Charge transfer with four strictly correlated electrons on 8 sites of a honeycomb lattice

A finite lattice model has four electrons, at most one per site. Along two unit vectors at 60°, the sites are A (2,0), B (2,1), C (0,2), D (1,2), E (1,3), F (2,3), G (2,4), H (1,5):

    A
     B
  C D
     E F
        G
       H

The Coulomb pair energy 60/r is rounded to w = 60, 35, 30, 23, 20, 17, 17, 15, 13 at squared distances r² = 1, 3, 4, 7, 9, 12, 13, 16, 21. For 0 ≤ x ≤ 0.8 the mean occupations are ρ = A 1 − x, B 1 − x, C 0.2 + x, D 0.2 + x, E 0.3, F 0.3, G 0.1 + x, H 0.9 − x. A plan is a mixture of configurations (lists of occupied sites) with these means, and V(x) is the least mean repulsion of any plan.

The pair energies are
   B  C  D  E  F  G  H
A 60 30 35 23 20 15 13
B    35 60 35 30 20 17
C       60 35 23 17 17
D          60 35 23 20
E             60 35 30
F                60 35
G                   60

Lower bounds. For a potential u on the sites, let c be the least of repulsion minus summed u over the 70 configurations. Averaging over a plan gives V(x) ≥ c + Σ u_i ρ_i(x), a line of slope u_C + u_D + u_G − u_A − u_B − u_H. Each u below is optimal at the stated x, and a configuration that attains c is in brackets.
1. At x = 0, u = (18, 50, 0, 33, 6, 3, 11, 6) has c = 177 − 79 = 98 (ABCG) and Σuρ = 83.8 − 30x, so V ≥ 181.8 − 30x.
2. At x = 0.8, u = (0, 35, 39, 88, 50, 38, 45, 17) has c = 180 − 172 = 8 (ACDG) and Σuρ = 106.6 + 120x, so V ≥ 114.6 + 120x.
3. Lines 1 and 2 cross at x ≈ 0.45, where u = (13, 48, 15, 51, 13, 1, 8, 0) has c = 177 − 84 = 93 (ABCG) and Σuρ = 79.2 + 13x, so V ≥ 172.2 + 13x.
4. Lines 1 and 3 cross at x ≈ 0.22, where u = (13, 48, 4, 40, 13, 1, 8, 0) has c = 177 − 73 = 104 (ABCG) and Σuρ = 74.8 − 9x, so V ≥ 178.8 − 9x.
5. Lines 2 and 3 cross at x ≈ 0.54, where u = (0, 35, 32, 79, 41, 18, 25, 17) has c = 180 − 136 = 44 (ACDG) and Σuρ = 92.7 + 84x, so V ≥ 136.7 + 84x.
6. Lines 1 and 4 cross at x ≈ 0.14, where u = (18, 53, 0, 36, 9, 6, 13, 5) has c = 177 − 84 = 93 (ABCG) and Σuρ = 88.5 − 27x, so V ≥ 181.5 − 27x.
7. Lines 2 and 5 cross at x ≈ 0.61, where u = (0, 35, 32, 81, 43, 38, 45, 17) has c = 180 − 158 = 22 (ACDG) and Σuρ = 101.7 + 106x, so V ≥ 123.7 + 106x.
8. Lines 5 and 7 cross at x ≈ 0.59, where u = (0, 35, 32, 81, 43, 20, 27, 17) has c = 180 − 140 = 40 (ACDG) and Σuρ = 94.5 + 88x, so V ≥ 134.5 + 88x.

Upper bounds. At both ends, and wherever the highest line changes, a plan attains it:
x = 0: 0.3 ABEH + 0.3 ABFH + 0.2 ABDH + 0.1 ABCG + 0.1 ABCH costs 0.3·178 + 0.3·175 + 0.2·205 + 0.1·177 + 0.1·172 = 181.8.
Lines 1 and 6, x = 0.3/3 = 0.1: 0.3 ABEH + 0.2 ABCG + 0.2 ABDH + 0.1 ABFH + 0.1 ADFH + 0.1 BCFH costs 0.3·178 + 0.2·177 + 0.2·205 + 0.1·175 + 0.1·158 + 0.1·157 = 178.8.
Lines 6 and 4, x = 2.7/18 = 0.15: 0.3 ABEH + 0.2 ABCG + 0.15 ABDH + 0.15 ADFH + 0.15 BCFH + 0.05 ABDG costs 0.3·178 + 0.2·177 + 0.15·205 + 0.15·158 + 0.15·157 + 0.05·213 = 177.45.
Lines 4 and 3, x = 6.6/22 = 0.3: 0.3 ADFH + 0.2 ABCG + 0.2 ABDH + 0.2 BCEG + 0.1 BCEH costs 0.3·158 + 0.2·177 + 0.2·205 + 0.2·177 + 0.1·169 = 176.1.
Lines 3 and 5, x = 35.5/71 = 0.5: 0.3 ADFH + 0.2 ACDG + 0.2 BCDG + 0.2 BCEG + 0.1 BCEH costs 0.3·158 + 0.2·180 + 0.2·215 + 0.2·177 + 0.1·169 = 178.7.
Lines 5 and 8, x = 2.2/4 = 0.55: 0.25 BCEG + 0.2 ACDG + 0.2 ADFH + 0.2 BCDG + 0.1 CDFH + 0.05 ADEH costs 0.25·177 + 0.2·180 + 0.2·158 + 0.2·215 + 0.1·190 + 0.05·181 = 182.9.
Lines 8 and 7, x = 10.8/18 = 0.6: 0.2 ACDG + 0.2 BCDG + 0.2 BCEG + 0.2 CDFH + 0.1 ADEG + 0.1 ADFH costs 0.2·180 + 0.2·215 + 0.2·177 + 0.2·190 + 0.1·191 + 0.1·158 = 187.3.
Lines 7 and 2, x = 9.1/14 = 0.65: 0.25 CDFH + 0.2 ACDG + 0.2 BCDG + 0.15 ADEG + 0.15 BCEG + 0.05 CDFG costs 0.25·190 + 0.2·180 + 0.2·215 + 0.15·191 + 0.15·177 + 0.05·218 = 192.6.
x = 0.8: 0.3 CDEG + 0.2 ACDG + 0.2 BCDG + 0.2 CDFG + 0.1 CDFH costs 0.3·230 + 0.2·180 + 0.2·215 + 0.2·218 + 0.1·190 = 210.6.
Mixing neighbouring plans attains it in between, so V is exact throughout. Its greatest sag below its end-to-end chord is 21.1, and relative to that the largest gap was 46% with 2 lines, 13% with 3 or 4, 2.4% with 5 or 6 and 0.78% with 7.

At a kink two potentials are optimal, so their difference stops a combination of counts n from fluctuating:
x | slope | in every optimal plan
0.1 | −30 → −27 | 4n(H) + 3n(AC) + n(G) = 7, and also n(ACH) = 2
0.15 | −27 → −9 | n(CDE) = 1
0.3 | −9 → 13 | n(CD) = 1
0.5 | 13 → 84 | 11n(DE) − 30n(AB) = −19
0.55 | 84 → 88 | n(DEFG) = 2
0.6 | 88 → 106 | n(FG) = 1
0.65 | 106 → 120 | n(CDE) = 2
For any bias b between 13 and 84, V(x) − bx is least at x = 0.5.